A moment bootstrap for the Hubbard model on the chain at n = 1

Spin-½ electrons move on an infinite one-dimensional lattice. The bonds are j–(j+1). Each site has two bonds.

  H = −Σ_bonds t T_ij + Σ_sites (U/2) q_i²,

with T_ij = Σ_σ (c†_iσ c_jσ + h.c.) and q_i = n_i − 1. Here t = 1 and U = 1. There is n = 1 electron per site, and e is the ground-state energy per site. Which families of operators raise the lower bound on e most?

Bounds on e are rounded outwards (lower ones down, upper ones up). Gaps and percentages come from the rounded bounds.

For any operators O_a, the matrix ⟨O_a† O_b⟩ is positive semidefinite. The expectation values (moments) of a ground state averaged over the symmetries of H, particle–hole included, obey this. So the least energy of all symmetric moments that do, and that have the given density, is a lower bound, which a sum of squares certifies. The equation of motion
  [c_1↑, H] = −[c_0↑ + c_2↑] + (n_1↓ − ½) c_1↑
suggests which O to try.

Positive density matrices on single bonds, kept throughout, give e ≥ −1.76557. At that optimum the amplitudes g = ⟨c†_i↑ c_j↑⟩ around a site have Σg² = 2 × 0.496² ≈ 0.492, above Pauli's limit ⟨n↑⟩(1 − ⟨n↑⟩) = 0.500 × 0.500 ≈ 0.250. Operators are taken from windows: those of radius 0 to 10, counted in bonds, around the sites 0 1 2 3 4 5 6 7 hold 8, 10, 12, 14, …, 26 and 28 sites. Taking as O every c_i and c†_i in the largest window gives −1.21844. That optimum has Σg² = 2 × 0.31898² ≈ 0.203. The site is empty, spin up, spin down or doubly occupied with probabilities 0.0575, 0.4425, 0.4425 and 0.0575, for which Cauchy–Schwarz allows 0.4425(√0.0575 + √0.0575)² ≈ 0.102, so no state has these moments. Adding b_iσ = (2n_i,−σ − 1)c_iσ gives −1.06289. With windows of radius 0, 1, 2, 3, 5, 8 and 10 this bound is −1.08488, −1.07468, −1.06965, −1.06693, −1.06440, −1.06317 and −1.06289.

Upper bounds come from trial states. Uncorrelated sites, filled at random so as to minimize just the on-site terms, have energy 0. A Hartree–Fock state with no appreciable local spins and about equal densities on all sites gives e ≤ −1.02323. Matrix-product states of bond dimension 16, 40 and 100 give e ≤ −1.03414, −1.03920 and −1.04015. A gap is the distance from a lower bound to −1.04015, relative to the energy 1.04015 gained over the uncorrelated sites.

Each round now tries every remaining family and keeps the best. One-site operators fill the window of radius 7, and the others that of radius 6, which has 19 bonds. Here a pair i, j is a bond; a triple i, j, k is any three connected sites; l is two bonds from i; S is the spin. Adjoints and all spin components are included. The 4-site ρ is the density matrix of the sites 0 1 2 3. A ground state also has ⟨[H, O]⟩ = 0, which is tried for number-conserving O of low degree whose equation needs no new moments. Trials above a size limit were skipped. Each entry is the rise of the rounded lower bound, in percent of the distance 0.02274 from −1.06289 to the upper bound, and 0 stands for anything under 0.05.
family | new moments at first | round 1 | round 2 | round 3 | round 4 | round 5 | round 6
{n_i, n_i², S_i, c†_i c_j} | 150 | 0 | 0 | 7.7 | 0.2 | 0.9 | 0.5
{c_i c_i, c_i c_j} | 56 | 0 | 0 | 5.7 | 0.1 | 1.1 | kept
q_i c_j | 72 | 9.5 | 1.0 | 13.8 | kept | kept | kept
S_i c_j | 98 | 36.9 | kept | kept | kept | kept | kept
c†_i c_j c_j | 72 | 5.8 | 0.5 | 10.2 | not tried | not tried | not tried
S_i S_j | 53 | 0 | 0 | 0 | 0 | 0 | 0
{c†_i b_j, b†_i b_j} | 279 | 0 | 0 | 0 | 0 | 0 | 0
S_i b_j | 98 | 12.8 | 6.3 | 5.0 | not tried | not tried | not tried
c†_i c_j c_k | 363 | 6.2 | 14.7 | kept | kept | kept | kept
c_i c_j c_k | 40 | 0 | 0 | 5.5 | 0 | 0 | 0
c†_i c_l | 70 | 0 | 0 | 0 | 0 | 0 | 0
c_i c_l | 36 | 0 | 0 | 0 | 0 | 0 | 0.2
4-site ρ | 252 | 22.5 | 2.3 | 12.2 | 1.1 | kept | kept
⟨[H, O]⟩ = 0 | 0 | no equations | no equations | 1.1 | 0.1 | 0.3 | 0.4
Once c†_i c_j c_k is in, the gain from q_i c_j grows from 1.0% to 13.8%. Once c†_i c_j c_k is in, the gain from 4-site ρ grows from 2.3% to 12.2%. Most of what 4-site ρ offered in round 1 is also supplied by S_i c_j. Most of what 4-site ρ offered in round 3 is also supplied by q_i c_j.

In the ladder each row adds to those above it. The last columns are some uncertified means at one optimum. Sums and limits use their unrounded values.
added | moments | largest matrix | seconds for this solve alone | lower bound | gap | q_i² | T_ij | S_i·S_j | Σg² | its Cauchy–Schwarz limit
bonds only | 7 | 4 | <0.1 | −1.76557 | 70% | 0.438 | 1.985 | −0.422 | 0.492 | 0.246
c_i | 20 | 28 | <0.1 | −1.21844 | 17% | 0.115 | 1.276 | −0.664 | 0.203 | 0.102
b_i | 46 | 56 | <0.1 | −1.06289 | 2.2% | 0.364 | 1.245 | −0.353 | 0.194 | 0.232
S_i c_j | 144 | 94 | 0.1 | −1.05449 | 1.4% | 0.396 | 1.253 | −0.202 | 0.196 | 0.239
c†_i c_j c_k | 653 | 202 | 3 | −1.05114 | 1.1% | 0.404 | 1.253 | −0.195 | 0.196 | 0.241
q_i c_j | 853 | 240 | 6 | −1.04800 | 0.75% | 0.413 | 1.255 | −0.192 | 0.197 | 0.242
4-site ρ | 1064 | 240 | 6 | −1.04776 | 0.73% | 0.414 | 1.255 | −0.192 | 0.197 | 0.243
{c_i c_i, c_i c_j} | 1112 | 240 | 8 | −1.04752 | 0.71% | 0.414 | 1.254 | −0.193 | 0.197 | 0.243
{n_i, n_i², S_i, c†_i c_j} | 1243 | 240 | 7 | −1.04740 | 0.70% | 0.414 | 1.254 | −0.194 | 0.197 | 0.243
A spin with two neighbours has Σ_j S_i·S_j ≥ −1. In the row 'b_i', a site holds a spin with probability 0.636, which allows −0.636, yet the sum is −0.707. The later rows respect this to 0.01.

From the bound −1.04740 after round 6, leaving out c_i costs 0.01287; c†_i c_j c_k costs 0.00454; b_i costs 0.00268; S_i c_j costs 0.00211; 4-site ρ costs 0.00053; q_i c_j costs 0.00031; {c_i c_i, c_i c_j} costs 0.00016; {n_i, n_i², S_i, c†_i c_j} costs 0.00012.

The gap 0.00725 of the best bound splits among the terms of H by the difference of their uncertified means:
term | coefficient per site | mean in the bound | in the best trial state | part of the gap
q_i² | 0.5 | 0.41406 | 0.43045 | 0.00820
T_ij | −1 | 1.25443 | 1.25538 | −0.00095

Result: −1.04740 ≤ e ≤ −1.04015, a gap of 0.70%. The best mean-field energy found, −1.02323, is too high by 0.01692 to 0.02417.